Thermal magnetization of the spin-½ transverse-field Ising ferromagnet on the branched chain at T = 6

The infinite branched chain has sites A, B and C in each cell (x). The bonds are A–B, A–C, A–C(−1) and their translates, where a bare letter means cell 0. Each site has Pauli matrices X, Y, Z, and H is the sum of −XᵢXⱼ over bonds and −4 Zᵢ over sites. Bound ⟨Z₁⟩, where spin 1 is on A, in any equilibrium state at temperature T = 6 that has all of H's symmetries.

Bounds are rounded outwards (lower ones down, upper ones up), unless marked "about". Gaps come from the printed numbers.

In equilibrium no local operator a can lower the free energy, which gives the energy–entropy balance ⟨a†[H,a]⟩/T ≥ ⟨a†a⟩ ln(⟨a†a⟩/⟨aa†⟩). The right side is convex, and so at least its tangent (1 + t)⟨a†a⟩ − c⟨aa†⟩ whenever c ≥ eᵗ.

Number the nearby sites 2 = B, 3 = C, 4 = C(−1). Then [H, X₁] = −8iY₁ and [H, Z₁] = 2iY₁X₂ + 2iY₁X₃ + 2iY₁X₄, and so on. Symmetry, with complex conjugation, reduces the averages needed below to m₁ = ⟨Z₁⟩, m₂ = ⟨X₁X₂⟩ and m₃ = ⟨X₁X₃⟩. Each inequality is scaled to whole numbers.

For a lower bound:
a = X₁ + iY₁ has ⟨a†a⟩ = 2 − 2m₁, ⟨aa†⟩ = 2 + 2m₁ and ⟨a†[H,a]⟩ = −16 + 16m₁ + 2m₂ + 4m₃, and with t = −1/2, c = 5/8 gives −29 + 59m₁ + 4m₂ + 8m₃ ≥ 0.
As no m exceeds 1 in size, m₁ ≥ 17/59, about 0.288.

For an upper bound:
a = X₁ − iY₁ has ⟨a†a⟩ = 2 + 2m₁, ⟨aa†⟩ = 2 − 2m₁ and ⟨a†[H,a]⟩ = 16 + 16m₁ + 2m₂ + 4m₃, and with t = 3/2, c = 9/2 gives 20 − 34m₁ + m₂ + 2m₃ ≥ 0.
As no m exceeds 1 in size, m₁ ≤ 23/34, about 0.676.

Imposing this for every a on k connected sites, at 12 equally spaced t up to ±1.375, with stationarity and positive density matrices on k + 1 sites, is a semidefinite program. Gaps are relative to a 14-site cluster's uncertified 0.57.
k | shapes of k sites | unknown averages | m₁ ≥ | m₁ ≤ | gap | time
1 | 3 | 9 | 0.365 | 0.654 | 51% | 0.2 s
2 | 2 | 35 | 0.534 | 0.593 | 10% | 0.3 s
3 | 3 | 131 | 0.552 | 0.588 | 6.3% | 4 s

At k = 3, the range is [−0.993, 0.993] without the balance inequalities, [0.552, 0.978] with only the negative t, [0.387, 0.588] with only the positive t, and [0.549, 0.591] with four t up to ±1.125. Leaving out stationarity gives [0.539, 0.591]. At other temperatures, with the t spaced to suit, it is [0.163, 0.167] at T = 24, [0.313, 0.326] at T = 12, [0.802, 0.863] at T = 3 and [0.925, 0.971] at T = 3/2.